Checking a proposed bound for the XY model in a field on a star with three arms

Each site has a spin ½ with Pauli matrices X, Y, Z, and a string is a product of these. A bound on the lowest eigenvalue E₀ is claimed by adding the numbered lines. Is the proof sound, and is the claim true?
  (a) H = −3X₁X₂ − 3X₁X₃ − 2X₁X₄ − 4Y₁Y₂ − 4Y₁Y₃ − 4Y₁Y₄ − Z₁ − 5Z₂ − 5Z₃ − 5Z₄
    (1) −Z₁ − 3X₁X₂ − 4Y₁Y₃ ≥ −√26, as these anticommute
    (2) −5Z₂ − 4Y₁Y₂ ≥ −√41, as these anticommute
    (3) −3X₁X₃ − 5Z₃ ≥ −√34, as these anticommute
    (4) −2X₁X₄ ≥ −2
    (5) −5Z₄ − 4Y₁Y₄ ≥ −√41, as these anticommute
    Claim: E₀ ≥ −2 − √26 − √34 − 2√41
  (b) H = −3X₁X₂ − 3X₁X₃ − 3X₁X₄ − Y₁Y₂ − Y₁Y₃ − Y₁Y₄ − 3X₁ − 3X₂ − 3X₃ − 3X₄
    (1) −3X₂ ≥ −3
    (2) −3X₁X₂ ≥ −3
    (3) −3X₁ − Y₁Y₂ − 3X₁X₃ ≥ −√19, as these anticommute
    (4) −3X₃ ≥ −3
    (5) −Y₁Y₃ − 3X₁X₄ ≥ −√10, as these anticommute
    (6) −3X₄ − Y₁Y₄ ≥ −√10, as these anticommute
    Claim: E₀ ≥ −9 − 2√10 − √19
  (c) H = −2X₁X₂ − 2X₁X₃ − 2X₁X₄ − 2Y₁Y₂ − 2Y₁Y₃ − 2Y₁Y₄ − 5X₁ − 5X₂ − 5X₃ − 5X₄
    (1) −2X₁X₃ − 5X₁ − 5X₃ ≥ −8, as the strings commute, and their product keeps the three terms from all being negative
    (2) −5X₂ − 2Y₁Y₂ ≥ −√29, as these anticommute
    (3) −2X₁X₂ ≥ −2
    (4) −2Y₁Y₃ − 2X₁X₄ ≥ −2√2, as these anticommute
    (5) −5X₄ − 2Y₁Y₄ ≥ −√29, as these anticommute
    Claim: E₀ ≥ −10 − 2√2 − 2√29
  (d) H = −2X₁X₂ − 2X₁X₃ − 2X₁X₄ + Y₁Y₂ + Y₁Y₃ + Y₁Y₄ − 5Z₁ − 5Z₂ − 5Z₃ − 5Z₄
    (1) −2X₁X₂ + Y₁Y₃ ≥ −√5, as these anticommute
    (2) −5Z₂ + Y₁Y₂ ≥ −√26, as these anticommute
    (3) −5Z₁ − 2X₁X₃ − 5Z₃ ≥ −3√6, as these anticommute
    (4) −2X₁X₄ − 5Z₄ ≥ −√29, as these anticommute
    (5) Y₁Y₄ ≥ −1
    Claim: E₀ ≥ −1 − √5 − 3√6 − √26 − √29

Proved bounds are rounded outwards (lower ones down, upper ones up). Percentages come from the rounded numbers as printed.

(a) Line by line:
(1) (−Z₁ − 3X₁X₂ − 4Y₁Y₃)² = 26, so the minimum is −√26.
(2) (−5Z₂ − 4Y₁Y₂)² = 41, so the minimum is −√41.
(3) (−3X₁X₃ − 5Z₃)² = 34, so the minimum is −√34.
(4) (−2X₁X₄)² = 4, so the minimum is −2.
(5) (−5Z₄ − 4Y₁Y₄)² = 41, so the minimum is −√41.
The left sides add up to H. So the proof is sound, and E₀ ≥ −2 − √26 − √34 − 2√41 ≥ −25.7363.

For an upper bound, take these blocks side by side (unnormalized, with Z = 1 on ↑):
  |↑↑↓⟩ + |↑↓↑⟩ + 2|↓↑↑⟩ on sites 1, 2 and 3, with ⟨X₁⟩ = ⟨Y₁⟩ = 0, ⟨Z₁⟩ = −1/3, ⟨Z₂⟩ = ⟨Z₃⟩ = ⟨X₁X₂⟩ = ⟨X₁X₃⟩ = ⟨Y₁Y₂⟩ = ⟨Y₁Y₃⟩ = 2/3
  |↑⟩ on site 4, with ⟨X₄⟩ = ⟨Y₄⟩ = 0, ⟨Z₄⟩ = 1
A term's mean is the product of its parts' means in the blocks. This gives ⟨H⟩ = −3·(2/3) − 3·(2/3) − 4·(2/3) − 4·(2/3) + 1/3 − 5·(2/3) − 5·(2/3) − 5 = −62/3 ≤ −20.6666.

Hence −25.7363 ≤ E₀ ≤ −20.6666, a gap of 25% of the trial energy's depth below the spectrum's mean (at 0). Numerically (uncertified) E₀ ≈ −22.3497, so the lower bound has 67% of the slack.

(b) Line by line:
(1) (−3X₂)² = 9, so the minimum is −3.
(2) (−3X₁X₂)² = 9, so the minimum is −3.
(3) X₁ and X₁X₃ commute, and leave the cross term 2(−3X₁)(−3X₁X₃) = 18X₃. The square is 19 + 18X₃, so the minimum is −√37, not −√19.
(4) (−3X₃)² = 9, so the minimum is −3.
(5) (−Y₁Y₃ − 3X₁X₄)² = 10, so the minimum is −√10.
(6) (−3X₄ − Y₁Y₄)² = 10, so the minimum is −√10.
The left sides add up to H. With line (3) corrected, the argument proves only E₀ ≥ −3 − 3 − √37 − 3 − √10 − √10 = −9 − 2√10 − √37 ≥ −21.4074, against the claimed −9 − 2√10 − √19 ≈ −19.6835.

For an upper bound, take the state with X₁ = X₂ = X₃ = X₄ = 1. Only products of the fixed strings have nonzero means, so ⟨X₁X₂⟩ = ⟨X₁X₃⟩ = ⟨X₁X₄⟩ = 1, ⟨Y₁Y₂⟩ = ⟨Y₁Y₃⟩ = ⟨Y₁Y₄⟩ = 0. This gives ⟨H⟩ = −3 − 3 − 3 − 3 − 3 − 3 − 3 = −21. That is below the claimed bound, so the claim is false.

Hence −21.4074 ≤ E₀ ≤ −21, a gap of 1.9% of the trial energy's depth below the spectrum's mean (at 0). Numerically E₀ ≈ −21.1252, so the lower bound has 69% of the slack.

(c) Line by line:
(1) (−X₁X₃)(−X₁) = X₃, so when the first two terms are negative the third is negative too. The least value is −12, not −8.
(2) (−5X₂ − 2Y₁Y₂)² = 29, so the minimum is −√29.
(3) (−2X₁X₂)² = 4, so the minimum is −2.
(4) (−2Y₁Y₃ − 2X₁X₄)² = 8, so the minimum is −2√2.
(5) (−5X₄ − 2Y₁Y₄)² = 29, so the minimum is −√29.
The left sides add up to H. With line (1) corrected, the argument proves only E₀ ≥ −12 − √29 − 2 − 2√2 − √29 = −14 − 2√2 − 2√29 ≥ −27.5988, against the claimed −10 − 2√2 − 2√29 ≈ −23.5988.

For an upper bound, take these blocks side by side:
  5|↑↑↑⟩ + 6|↑↑↓⟩ + 6|↑↓↑⟩ + 7|↑↓↓⟩ + 7|↓↑↑⟩ + 6|↓↑↓⟩ + 6|↓↓↑⟩ + 5|↓↓↓⟩ on sites 1, 2 and 4, with ⟨X₁⟩ = 71/73, ⟨Y₁⟩ = 0, ⟨X₂⟩ = ⟨X₄⟩ = ⟨X₁X₂⟩ = ⟨X₁X₄⟩ = 72/73, ⟨Y₁Y₂⟩ = ⟨Y₁Y₄⟩ = 12/73
  |↑⟩ + |↓⟩ on site 3, with ⟨X₃⟩ = 1, ⟨Y₃⟩ = 0
This gives ⟨H⟩ = −2·(72/73) − 2·(71/73) − 2·(72/73) − 2·(12/73) − 2·(12/73) − 5·(71/73) − 5·(72/73) − 5 − 5·(72/73) = −1918/73 ≤ −26.2739. That is below the claimed bound, so the claim is false.

Hence −27.5988 ≤ E₀ ≤ −26.2739, a gap of 5.0% of the trial energy's depth below the spectrum's mean (at 0). Numerically E₀ ≈ −26.4307, so the lower bound has 88% of the slack.

(d) Line by line:
(1) (−2X₁X₂ + Y₁Y₃)² = 5, so the minimum is −√5.
(2) (−5Z₂ + Y₁Y₂)² = 26, so the minimum is −√26.
(3) Z₁ and Z₃ commute, and leave the cross term 2(−5Z₁)(−5Z₃) = 50Z₁Z₃. The square is 54 + 50Z₁Z₃, so the minimum is −2√26, not −3√6.
(4) (−2X₁X₄ − 5Z₄)² = 29, so the minimum is −√29.
(5) (Y₁Y₄)² = 1, so the minimum is −1.
The left sides add up to H. With line (3) corrected, the argument proves only E₀ ≥ −√5 − √26 − 2√26 − √29 − 1 = −1 − √5 − 3√26 − √29 ≥ −23.9183, against the claimed −1 − √5 − 3√6 − √26 − √29 ≈ −21.0687.

For an upper bound, start from the state with Z₁ = Z₂ = Z₃ = Z₄ = 1. With c = cos θ and s = sin θ, U = exp(iθG/2) has U†PU = cP + i·sPG if P anticommutes with G. Apply U in turn for
  G = Y₁X₄, c₁ = 24/25, s₁ = −7/25
  G = X₁Y₃, c₂ = 24/25, s₂ = −7/25
  G = X₁Y₂, c₃ = 24/25, s₃ = −7/25
Only products of the fixed strings have nonzero means in the starting state, so ⟨X₁X₂⟩ = −s₃ = 7/25, ⟨X₁X₃⟩ = −s₂ = 7/25, ⟨X₁X₄⟩ = −s₁ = 7/25, ⟨Y₁Y₂⟩ = c₁c₂s₃ = −4032/15625, ⟨Y₁Y₃⟩ = c₁s₂c₃ = −4032/15625, ⟨Y₁Y₄⟩ = s₁c₂c₃ = −4032/15625, ⟨Z₁⟩ = c₁c₂c₃ = 13824/15625, ⟨Z₂⟩ = c₃ = 24/25, ⟨Z₃⟩ = c₂ = 24/25, ⟨Z₄⟩ = c₁ = 24/25. This gives ⟨H⟩ = −2·(7/25) − 2·(7/25) − 2·(7/25) − 4032/15625 − 4032/15625 − 4032/15625 − 5·(13824/15625) − 5·(24/25) − 5·(24/25) − 5·(24/25) ≤ −21.2778. That is below the claimed bound, so the claim is false.

Hence −23.9183 ≤ E₀ ≤ −21.2778, a gap of 12% of the trial energy's depth below the spectrum's mean (at 0). Numerically E₀ ≈ −21.2804, so the lower bound has over 99% of the slack.